The head of the 1 ← 0 band of ²⁰²Hg³⁵Cl

For the ²Σ⁺ state of ²⁰²Hg³⁵Cl, with electron spin ignored, let ρ = r/(2.455 Å) > 0 be the scaled bond length and z = 1 − 1/ρ. At rotational quantum number J, in cm⁻¹,

H_J = 0.09383(−d²/dρ² + J(J + 1)/ρ²) + V, V = 155300z² − 354000z³ − 150000z⁴ − 536000z⁵ + 11000000z⁶.

The constant B = 0.09383 belongs to the reduced mass 29.808 u. V was fitted to B3LYP/def2-TZVPP energies from 2.22 to 2.87 Å (rms error 1 cm⁻¹ about its unrounded minimum) and made to keep a single well outside that range; the rounded numbers define H_J.

Its eigenvalues are E(v, J), v = 0, 1, …. The R branch has lines R(J) = E(1, J + 1) − E(0, J). Find a J at which they stop rising and turn back, and prove it. All claims are about this model, not about experiment.

Bounds, including derived ones, are rounded outwards (lower ones down, upper ones up). Widths come from the rounded bounds, not all of which are printed.

An uncertified grid solution has rotational constants B₀ = 0.0934679 and B₁ = 0.0927328. With m = J + 1 the lines are then near 237.47 + 0.1862007m − 0.0007351m², highest at J ≈ 125.6. The centrifugal term −4Dm³, with D = 0.09383²/155300 = 5.67×10⁻⁸, moves this to 119.0, and the grid's own lines peak at J = 114. A proof needs opposite signs for

R(114) − R(113) = E(1, 115) − E(1, 114) − E(0, 114) + E(0, 113),
R(115) − R(114) = E(1, 116) − E(1, 115) − E(0, 115) + E(0, 114).

Upper bounds alone decide neither. Sharp lower bounds up to v = 1 need a rough one on v = 2. Sturm's theorem gives V ≥ 87700(z + 0.003)² − 2 on z < 1. This Kratzer potential has the exact levels 87700·1.003²·(1 − g/n²) − 2, with g = 87700/0.09383 = 934669.082 and n = v + ½ + √(g + (J + ½)²). Hence E(2, 113) ≥ 1642.7 (n = 975.922484), E(2, 114) ≥ 1663.5 (n = 976.039590), E(2, 115) ≥ 1684.4 (n = 976.157708) and E(2, 116) ≥ 1705.6 (n = 976.276839).

At J = 115, the 2 functions ρ^(1235.8 + k) exp(−1220ρ), k = 0, 1, have Ritz values θ = 1356.79, 1584.43, rounded up. The residuals (H − θᵢ)φᵢ of the Ritz vectors have the Gram matrix

G ≈ [50.53, −22.38; −22.38, 192.9].

The distances to 1684.4 are d = 327.6, 99.97. Lehmann's lower bounds are the eigenvalues of the matrix form of Temple's formula,

θᵢδᵢⱼ − Gᵢⱼ/√(dᵢdⱼ) ≈ [1356.63, 0.12; 0.12, 1582.50],

namely E(0, 115) ≥ 1356.63 and E(1, 115) ≥ 1582.49.

The table's first two rows take their upper bounds from ρ^1235.8 to ρ^1236.8, times exp(−1220ρ), and each later row adds one power at either end. Widths of enclosures are relative to 2B = 0.18766, the spacing of lines near the band's origin. Bounds that are not printed are kept to 7 decimals. Lehmann's times leave out optimizing the Kratzer potential and the exponents.

lower bounds | width of E(0, 115) | width of E(1, 115) | R(114) − R(113) | R(115) − R(114) | time
Kratzer | 14900% | 41300% | [−106, 106] | [−106, 106] | 300 ms
Lehmann, 2 functions | 85% | 1030% | [−2.2, 2.1] | [−2.1, 2.1] | 20 ms
Lehmann, 4 functions | 0.88% | 991% | [−1.9, 1.9] | [−1.9, 1.9] | 30 ms
Lehmann, 6 functions | 0.15% | 3.2% | [−0.006, 0.007] | [−0.008, 0.005] | 30 ms
Lehmann, 8 functions | 0.00037% | 0.13% | [0.00020, 0.00067] | [−0.00170, −0.00116] | 40 ms
Lehmann, 10 functions | 5.3×10⁻⁵% | 0.0078% | [0.000432, 0.000462] | [−0.001434, −0.001404] | 40 ms
Lehmann, 12 functions | 5.3×10⁻⁵% | 5.3×10⁻⁵% | [0.0004471, 0.0004475] | [−0.0014192, −0.0014187] | 50 ms

Both signs are first decided with 8 functions. The last row gives

J | E(0, J) | E(1, J + 1) | R(J)
113 | [1314.6061378, 1314.6061379] | [1563.1804534, 1563.1804535] | [248.5743155, 248.5743157]
114 | [1335.5716647, 1335.5716648] | [1584.1464276, 1584.1464277] | [248.5747628, 248.5747630]
115 | [1356.7148538, 1356.7148539] | [1605.2881977, 1605.2881979] | [248.5733438, 248.5733441]

So the R branch of ²⁰²Hg³⁵Cl turns back at J = 114, about 11.1 cm⁻¹ above the band's origin. The rigid estimate 125.6 is 12 lines too late, and the corrected one, 119.0, is 5 lines too late.

Gaps and ratios use the printed bounds unless stated. Intermediate decimals and uncertified values are each rounded from full precision.